Density-matrix bounds for HBN⁻ as N–B–H bends, (6e, 5o)

The model geometry is linear, with these bond lengths in Å: B–N 1.26; B–H 1.20. From there the angle N–B–H is set to θ = 90°, 105°, 120°, 135°, 150°, 165° and 180°. At each point H is the Coulomb Hamiltonian of 6 electrons in the 5 natural orbitals of a ¹A′ CASSCF/def2-SVP solution, with 4 inner orbitals (4 a′) kept full. This finite model is defined by its integrals in double precision, and its lower bounds say nothing about the continuum.

Orbitals at 165° (Cs labels; main atomic weights):
1 (a′): on N; N 2s 56%, N 2p 34%
2 (a″): π(B–N); N 2p 58%, B 2p 41%
3 (a′): in-plane π(B–N); N 2p 57%, B 2p 41%
4 (a′): in-plane π*(B–N); B 2p 53%, N 2p 42%
5 (a″): π*(B–N); B 2p 56%, N 2p 41%

E(θ) is H's lowest singlet eigenvalue, in millihartree (mEh) from −79.598 hartree. The correlation energy will mean its depth below the restricted Hartree–Fock solution of H that is reached from Φ, the closed-shell determinant of these orbitals with most weight in that state. How do the lower bounds hold up along this path, and do MP2 or coupled cluster fall below them?

Energy bounds are rounded outwards (lower ones down, upper ones up), and MP2, CCSD and CCSD(T) energies towards E. The bounds' gaps, and the percentages that follow, come from the printed numbers.

⟨H⟩ is linear in the one- and two-electron density matrices (the moments), so its minimum under conditions that every state obeys is a lower bound, here certified in interval arithmetic. The minimizing moments are called the optimum. With annihilators a, occupations n = a†a and their total N, ⟨B†B⟩ ≥ 0 for any linear combination B of monomials aa (D), a†a† (Q) or a†a (G). For aaa (T1) or a†aa (T2), the three-electron terms cancel in ⟨B†B + BB†⟩ ≥ 0. The moments are spin-invariant, and obey the sum rules ⟨X(N − 6)⟩ = ⟨XS_z⟩ = 0 for X = 1 or a†a.

Full CI gives the trial state Ψ (¹A′), which is numerically exact, so the gaps below are the lower bounds' own slack.
θ | natural occupations | weight of Φ | correlation energy | E ≤
90° | 1.99 1.93 1.88 0.12 0.07 | 0.91 | 85.3 | −14.174
105° | 1.99 1.93 1.87 0.13 0.07 | 0.90 | 89.9 | −33.174
120° | 1.99 1.93 1.89 0.12 0.07 | 0.91 | 88.6 | −50.167
135° | 1.99 1.93 1.91 0.10 0.07 | 0.92 | 84.8 | −63.337
150° | 1.99 1.93 1.92 0.08 0.07 | 0.93 | 80.7 | −72.331
165° | 1.99 1.94 1.93 0.07 0.07 | 0.93 | 77.5 | −77.290
180° | 1.99 1.94 1.94 0.07 0.07 | 0.94 | 76.1 | −78.788

Lower bounds, with each gap as a share of the correlation energy:
θ | DQ | DQG | DQG+T1 | DQG+T1+T2
90° | −234 (258%) | −18.80 (5.4%) | −16.53 (2.8%) | −14.771 (0.70%)
105° | −258 (250%) | −37.63 (5.0%) | −35.53 (2.6%) | −33.871 (0.78%)
120° | −272 (250%) | −54.15 (4.5%) | −52.46 (2.6%) | −50.930 (0.86%)
135° | −278 (253%) | −66.81 (4.1%) | −65.52 (2.6%) | −64.121 (0.92%)
150° | −279 (256%) | −75.36 (3.8%) | −74.39 (2.6%) | −73.104 (0.96%)
165° | −276.9 (258%) | −79.99 (3.5%) | −79.249 (2.5%) | −78.031 (0.96%)
180° | −275.8 (259%) | −81.35 (3.4%) | −80.712 (2.5%) | −79.510 (0.95%)
mean seconds | 0.02 | 0.05 | 0.07 | 0.2

Next is the DQG optimum, uncertified. An eigenvalue is the least value of a condition's mean square over B with coefficients of norm 1 (– if above −10⁻⁵).
θ | DQG gap | largest difference from Ψ's occupations | T1 eigenvalue | T2 eigenvalue | gap closed by T1
90° | 4.626 | 0.012 | −0.0096 | −0.014 | 49%
105° | 4.456 | 0.012 | −0.0084 | −0.013 | 47%
120° | 3.983 | 0.011 | −0.0058 | −0.0093 | 42%
135° | 3.473 | 0.0094 | −0.0043 | −0.0071 | 37%
150° | 3.029 | 0.0077 | −0.0036 | −0.0058 | 32%
165° | 2.70 | 0.0062 | −0.0032 | −0.0050 | 27%
180° | 2.562 | 0.0056 | −0.0032 | −0.0045 | 25%

At 90°, where the DQG gap is largest in mEh, Ψ has the leading weights |22200⟩ 0.907, |22020⟩ 0.040, |21111⟩ 0.028 (digits are occupations of that point's natural orbitals, in order). The DQG optimum violates T2, for example on orbitals 2 [π(B–N)], 3 [in-plane π(B–N)] and 5 [π*(B–N)]. Take B₁ = a†₅↓a₅↑a₂↑ and B₂ = a†₃↓a₃↑a₂↑ (braces are anticommutators).
rounded mean of | Ψ | DQG
{B₁†, B₁} = n₂↑n₅↑(1−n₅↓) + (1−n₂↑)(1−n₅↑)n₅↓ = n₅↓ + n₂↑n₅↑ − n₂↑n₅↓ − n₅↑n₅↓ | 0.0042 | 0.0039
{B₂†, B₂} = n₂↑n₃↑(1−n₃↓) + (1−n₂↑)(1−n₃↑)n₃↓ | 0.0053 | 0.0017
{B₁†, B₂} = [n₂↑ + (1−n₂↑)]a†₃↓a†₅↑a₅↓a₃↑ = a†₃↓a†₅↑a₅↓a₃↑ | 0.0046 | 0.0073
In the last column the cross term's size exceeds the Cauchy–Schwarz limit √(0.0039×0.0017) = 0.0026. For B = B₁ − B₂, ⟨B†B + BB†⟩ = 0.0039 + 0.0017 − 2×0.0073 = −0.0090, against 0.0003 in Ψ. Alone, this 2×2 block gives E ≥ −18.48, closing 6.9% of the gap.

That optimum also violates T1, for example on orbitals 3 [in-plane π(B–N)], 4 [in-plane π*(B–N)] and 5 [π*(B–N)]. Take B₁ = a₅↓a₄↑a₃↑ and B₂ = a₅↑a₄↑a₃↓.
rounded mean of | Ψ | DQG
{B₁†, B₁} = n₃↑n₄↑n₅↓ + (1−n₃↑)(1−n₄↑)(1−n₅↓) = 1 − n₃↑ − n₄↑ − n₅↓ + n₃↑n₄↑ + n₃↑n₅↓ + n₄↑n₅↓ | 0.0043 | 0.0052
{B₂†, B₂} = n₃↓n₄↑n₅↑ + (1−n₃↓)(1−n₄↑)(1−n₅↑) | 0.0054 | 0.0028
{B₁†, B₂} = [n₄↑ + (1−n₄↑)]a†₃↑a†₅↓a₅↑a₃↓ = a†₃↑a†₅↓a₅↑a₃↓ | 0.0046 | 0.0073
In the last column the cross term's size exceeds the Cauchy–Schwarz limit √(0.0052×0.0028) = 0.0038. For B = B₁ − B₂, ⟨B†B + BB†⟩ = 0.0052 + 0.0028 − 2×0.0073 = −0.0066, against 0.0005 in Ψ. Alone, this 2×2 block gives E ≥ −18.65, closing 3.2% of the gap.

At 165°, Ψ has the leading weights |22200⟩ 0.934, |21111⟩ 0.024, |22020⟩ 0.019. The DQG optimum violates T2, for example on orbitals 2 [π(B–N)], 3 [in-plane π(B–N)], 4 [in-plane π*(B–N)] and 5 [π*(B–N)]. Take B₁ = a†₄↓a₅↑a₃↑ and B₂ = a†₃↓a₃↑a₂↑.
rounded mean of | Ψ | DQG
{B₁†, B₁} = n₃↑(1−n₄↓)n₅↑ + (1−n₃↑)n₄↓(1−n₅↑) = n₄↓ − n₃↑n₄↓ + n₃↑n₅↑ − n₄↓n₅↑ | 0.0379 | 0.0411
{B₂†, B₂} = n₂↑n₃↑(1−n₃↓) + (1−n₂↑)(1−n₃↑)n₃↓ | 0.0069 | 0.0063
{B₁†, B₂} = −[n₃↑ + (1−n₃↑)]a†₃↓a†₅↑a₄↓a₂↑ = −a†₃↓a†₅↑a₄↓a₂↑ | −0.0158 | −0.0179
In the last column the cross term's size exceeds the Cauchy–Schwarz limit √(0.0411×0.0063) = 0.0161. For B = B₁ + 2B₂, ⟨B†B + BB†⟩ = 0.0411 + 4×0.0063 − 4×0.0179 = −0.0053, against 0.0023 in Ψ. Alone, this 2×2 block gives E ≥ −79.85, closing 5.2% of the gap.

That optimum also violates T1, for example on orbitals 2 [π(B–N)], 3 [in-plane π(B–N)], 4 [in-plane π*(B–N)] and 5 [π*(B–N)]. Take B₁ = a₄↑a₂↓a₂↑ and B₂ = a₅↓a₃↑a₂↑.
rounded mean of | Ψ | DQG
{B₁†, B₁} = n₂↑n₂↓n₄↑ + (1−n₂↑)(1−n₂↓)(1−n₄↑) = 1 − n₂↑ − n₂↓ − n₄↑ + n₂↑n₂↓ + n₂↑n₄↑ + n₂↓n₄↑ | 0.0380 | 0.0420
{B₂†, B₂} = n₂↑n₃↑n₅↓ + (1−n₂↑)(1−n₃↑)(1−n₅↓) | 0.0081 | 0.0067
{B₁†, B₂} = [n₂↑ + (1−n₂↑)]a†₂↓a†₄↑a₅↓a₃↑ = a†₂↓a†₄↑a₅↓a₃↑ | 0.0158 | 0.0179
In the last column the cross term's size exceeds the Cauchy–Schwarz limit √(0.0420×0.0067) = 0.0168. For B = B₁ − 2B₂, ⟨B†B + BB†⟩ = 0.0420 + 4×0.0067 − 4×0.0179 = −0.0028, against 0.0072 in Ψ. Alone, this 2×2 block gains next to nothing.

At 180°, Ψ has the leading weights |22200⟩ 0.936, |21111⟩ 0.024, |20220⟩ 0.017. The DQG optimum violates T2, for example on orbitals 2, 3 [π(B–N)] and 4, 5 [π*(B–N)]. Take B₁ = a†₂↓a₃↓a₃↑ and B₂ = a†₄↓a₅↑a₃↓.
rounded mean of | Ψ | DQG
{B₁†, B₁} = (1−n₂↓)n₃↑n₃↓ + n₂↓(1−n₃↑)(1−n₃↓) = n₂↓ − n₂↓n₃↑ − n₂↓n₃↓ + n₃↑n₃↓ | 0.0353 | 0.0393
{B₂†, B₂} = n₃↓(1−n₄↓)n₅↑ + (1−n₃↓)n₄↓(1−n₅↑) | 0.0089 | 0.0065
{B₁†, B₂} = −[n₃↓ + (1−n₃↓)]a†₃↑a†₄↓a₅↑a₂↓ = −a†₃↑a†₄↓a₅↑a₂↓ | −0.0157 | −0.0177
In the last column the cross term's size exceeds the Cauchy–Schwarz limit √(0.0393×0.0065) = 0.0160. For B = B₁ + 2B₂, ⟨B†B + BB†⟩ = 0.0393 + 4×0.0065 − 4×0.0177 = −0.0055, against 0.0081 in Ψ. Alone, this 2×2 block, the better of two tried, gives E ≥ −81.33, closing 0.8% of the gap.

MP2, CCSD (iterated from the CISD amplitudes) and CCSD(T) are floating-point values for the same H, on the restricted Hartree–Fock solution that Φ relaxes to.
θ | HOMO–LUMO gap (hartree) | MP2 | CCSD | CCSD(T)
90° | 0.53 | 6.4 | −12.1 | −13.06
105° | 0.52 | −14.6 | −31.31 | −31.95
120° | 0.55 | −34.3 | −48.61 | −48.97
135° | 0.59 | −49.5 | −61.98 | −62.24
150° | 0.64 | −59.8 | −71.12 | −71.36
165° | 0.67 | −65.7 | −76.17 | −76.41
180° | 0.69 | −67.7 | −77.70 | −77.93
All the values shown lie above the upper bounds, and so above E.

One point's lower bound and another's upper bound enclose E(90°) − E(180°), which the trial energies put at 64.614.
conditions | at least | at most | width over that
DQG | −18.80 − (−78.788) = 59.988 | −14.174 − (−81.35) = 67.176 | 11%
DQG+T1 | −16.53 − (−78.788) = 62.258 | −14.174 − (−80.712) = 66.538 | 6.6%
DQG+T1+T2 | −14.771 − (−78.788) = 64.017 | −14.174 − (−79.510) = 65.336 | 2.0%
DQG+T1+T2 proves that 180° is the lowest of these points in this orbital space, whereas DQG+T1 cannot rule out 165°.